Delsarte–Yudin bounds for 7 axes on ℝP² with the flat-topped repulsion exp(−(r/0.8)⁸)

N = 7 undirected axes in ℝ³ act as classical particles. Two at an angle θ have the distance r = sin θ. The energy E sums exp(−(r/0.8)⁸) over all 21 pairs, and E₀ is its minimum. Particles may coincide.

Bounds are rounded outwards (lower ones down, upper ones up). Gaps and the slack on the trial come from the printed bounds.

Write exp(−(r/0.8)⁸) as f(t), with t = cos²θ. The zonal polynomials of ℝP² are P₁ = (3t − 1)/2, P₂ = (35t² − 30t + 3)/8, P₃ = (231t³ − 315t² + 105t − 5)/16, P₄ = (6435t⁴ − 12012t³ + 6930t² − 1260t + 35)/128, P₅ = (46189t⁵ − 109395t⁴ + 90090t³ − 30030t² + 3465t − 63)/256, … By the addition theorem, each structure factor S_k = 1 + (2/7) Σ_pairs P_k(t) is a sum of squares. For h = Σ c_k P_k,
E = 24.5 c₀ − 3.5 h(1) + Σ_pairs (f − h) + 3.5 Σ_(k≥1) c_k S_k,
so E₀ ≥ 24.5 c₀ − 3.5 h(1) if h ≤ f and c₁, c₂, … ≥ 0. Numerically f = 0.366 + 0.864 P₁ − 0.0526 P₂ − 0.290 P₃ + 0.0728 P₄ + 0.0751 P₅ − 0.0339 P₆ + … The negative P₂ term rules out h = f.

Linear programs find h, and interval arithmetic proves h ≤ f. The dual optimum (uncertified) gives a particle w partners at each contact point t, and its first negative S_k shows the least degree worth trying next.
degree | t (w) with w ≥ 0.01 | f(t) | lower bound | next S_k ≤ −0.002 (k ≤ 30) | seconds
1 | 0.209 (5.9), 1 (0.1) | 0.097, 1 | 2.353 | S₂ = −0.18 | 0.03
2 | 0.2 (5.8), 1 (0.17) | 0.087, 1 | 2.360 | – | 0.04

The best of 300 descents puts the particles on 6 sites, to within r = 0.02: 1 site holding 2 and 5 sites holding 1. Pairs of sites lie at t = 0.181 (×5), 0.188 (×5), 0.232 (×5). Its S_k start 0.10, 0.21, 3.1, 0.11, 1.1, 2.4. Its verified energy gives 2.360 ≤ E₀ ≤ 2.690. Relative to the upper bound, the gap is 13% at degree 1 and 12% at 2.

A short certificate is exactly
h = 0.238 + 0.76 P₁,
with h ≤ f proved on 8 subintervals. It has h(1) = 0.998 against f(1) = 1, so E₀ ≥ 2.338. Its slack on the trial is 0.352. From unrounded values, S₁ supplies 79.4% of that. The table shares out the rest, assigning the trial's pairs to the nearest local minimum of f − h.
t | P₁ | f | h | pairs | share of slack
0.209 | −0.187 | 0.097 | 0.096 | 20 | 20.0%
1 | 1 | 1.000 | 0.998 | 1 | 0.6%

The same h gives E₀ ≥ 0.119N² − 0.499N for every N.
N | lower | trial's sites × occupancy | upper
5 | 0.480 | 5×1 | 0.779
6 | 1.2900 | 6×1 | 1.3056
7 | 2.338 | 1×2 + 5×1 | 2.690
8 | 3.624 | 2×2 + 4×1 | 4.166
9 | 5.148 | 3×2 + 3×1 | 5.736

Must particles come close? If all pairs have r ≥ r₀, h ≤ f is only needed there, and degree 30 gives E ≥ 2.546 for r₀ = 0.3, E ≥ 2.651 for r₀ = 0.4 and E ≥ 2.810 for r₀ = 0.5. The last exceeds the upper bound, so every ground state has a pair with r < 0.5.